Quantum free energy of a crystal with the kagome structure at T = 1/2

An infinite planar crystal has lattice vectors (2, 0) and (0, 2) along two unit axes at 60°, with A of mass 1 at (0, 0), (1, 0), (0, 1). Each pair along a unit vector n has energy ½κ(n·(u − u′))² in its in-plane displacements, with κ = 6 at distance 1 and κ = 1 at distance √3. With ħ and Boltzmann's constant 1, bound W, the excess of the quantum over the classical free energy per mode.

Bounds are rounded outwards (lower ones down, upper ones up), and the gaps between them come from the printed numbers.

W is the mean of g = T ln(sinh y/y), y = √x, over the eigenvalues x = ω² of D, the matrix of force constants. As a sum of T ln(1 + x/ν²) over Matsubara frequencies ν, g(x) has derivatives of alternating sign. Since (a − b)² ≤ 2a² + 2b² for each spring, x is at most twice the highest ω² of one atom with the rest clamped, so x ≤ 38.

Each site has four springs of 6 and four springs of 1, so its own block of D has eigenvalues 9, 19 and it adds to tr D² 9² + 19² + 4×36 + 4×1 = 590.

For k = 0, 1, …, the moments mₖ = ⟨xᵏ⟩ begin 1, 14, 295, 29601/4, 203570, 11850393/2, 5729565449/32, 88857435723/16. The means of (38 − x)xᵏ begin 24, 237, 15239/4, 155279/2, 3620927/2, 1475473495/32.

A Gauss, Radau or Lobatto rule replaces the spectrum by a few weighted nodes with the same moments up to order K, fixing none, one or both ends of x's range as nodes. The others are the roots of a polynomial that is orthogonal under the weight which vanishes at those ends. The rule integrates a Hermite interpolant of g, whose remainder has one sign, so rules with a node at 0 give lower bounds and the others upper bounds.
K = 1: Lobatto gives (12/19) g(0) + (7/19) g(38), so W ≥ 0.672.
   Gauss gives g(14), so W ≤ 0.865.
K = 2: Radau gives (99/295) g(0) + (196/295) g(295/14), so W ≥ 0.788.
   Radau gives (64/75) g(79/8) + (11/75) g(38) ≈ 0.556 + 0.268, so W ≤ 0.824.
K = 3: Lobatto gives 0.2436 g(0) + 0.67245 g(16.075) + 0.08396 g(38) ≈ 0 + 0.6480 + 0.1533, so W ≥ 0.8013.
   Gauss, from the roots of 396x² − 13081x + 66314, gives 0.62259 g(6.2533) + 0.3774 g(26.78) ≈ 0.27525 + 0.53552, so W ≤ 0.8108.
K = 4: Radau, from the roots of 265256x² − 10670500x + 84631199, gives 0.1595 g(0) + 0.57743 g(10.867) + 0.2631 g(29.36) ≈ 0 + 0.4068 + 0.3993, so W ≥ 0.8061.
   Radau, from the roots of 564240x² − 15366996x + 62181863, gives 0.519654 g(4.9439) + 0.4342883 g(22.29094) + 0.0460573 g(38) ≈ 0.186941 + 0.537651 + 0.084111, so W ≤ 0.8088.

Gaps are relative to the last row's midpoint, W ≈ 0.808, and some odd K are skipped.
K | W ≥ | W ≤ | gap/W
5 | 0.80706 | 0.80785 | 0.098%
6 | 0.80748 | 0.80771 | 0.028%
7 | 0.807551 | 0.807623 | 0.0089%
8 | 0.807583 | 0.807606 | 0.0028%
10 | 0.8075945 | 0.8075971 | 0.00032%
12 | 0.80759565 | 0.80759590 | 3.1×10⁻⁵%
These rules and 18 exact moments took 0.3 s. The Wigner–Kirkwood series begins 7/6 − 59/72 + 3289/2520 − 20357/7560 ≈ −1.040, with growing terms from the second on. At K = 8, knowing only x ≤ 76 gives W ≤ 0.807614, and having no ceiling W ≤ 0.807623, which multiply the gap by 1.3 and 1.7.

The derivatives of √x alternate too, so the K = 12 rules put the zero-point energy per mode at 1.7256 ≤ ⟨ω⟩/2 ≤ 1.7306.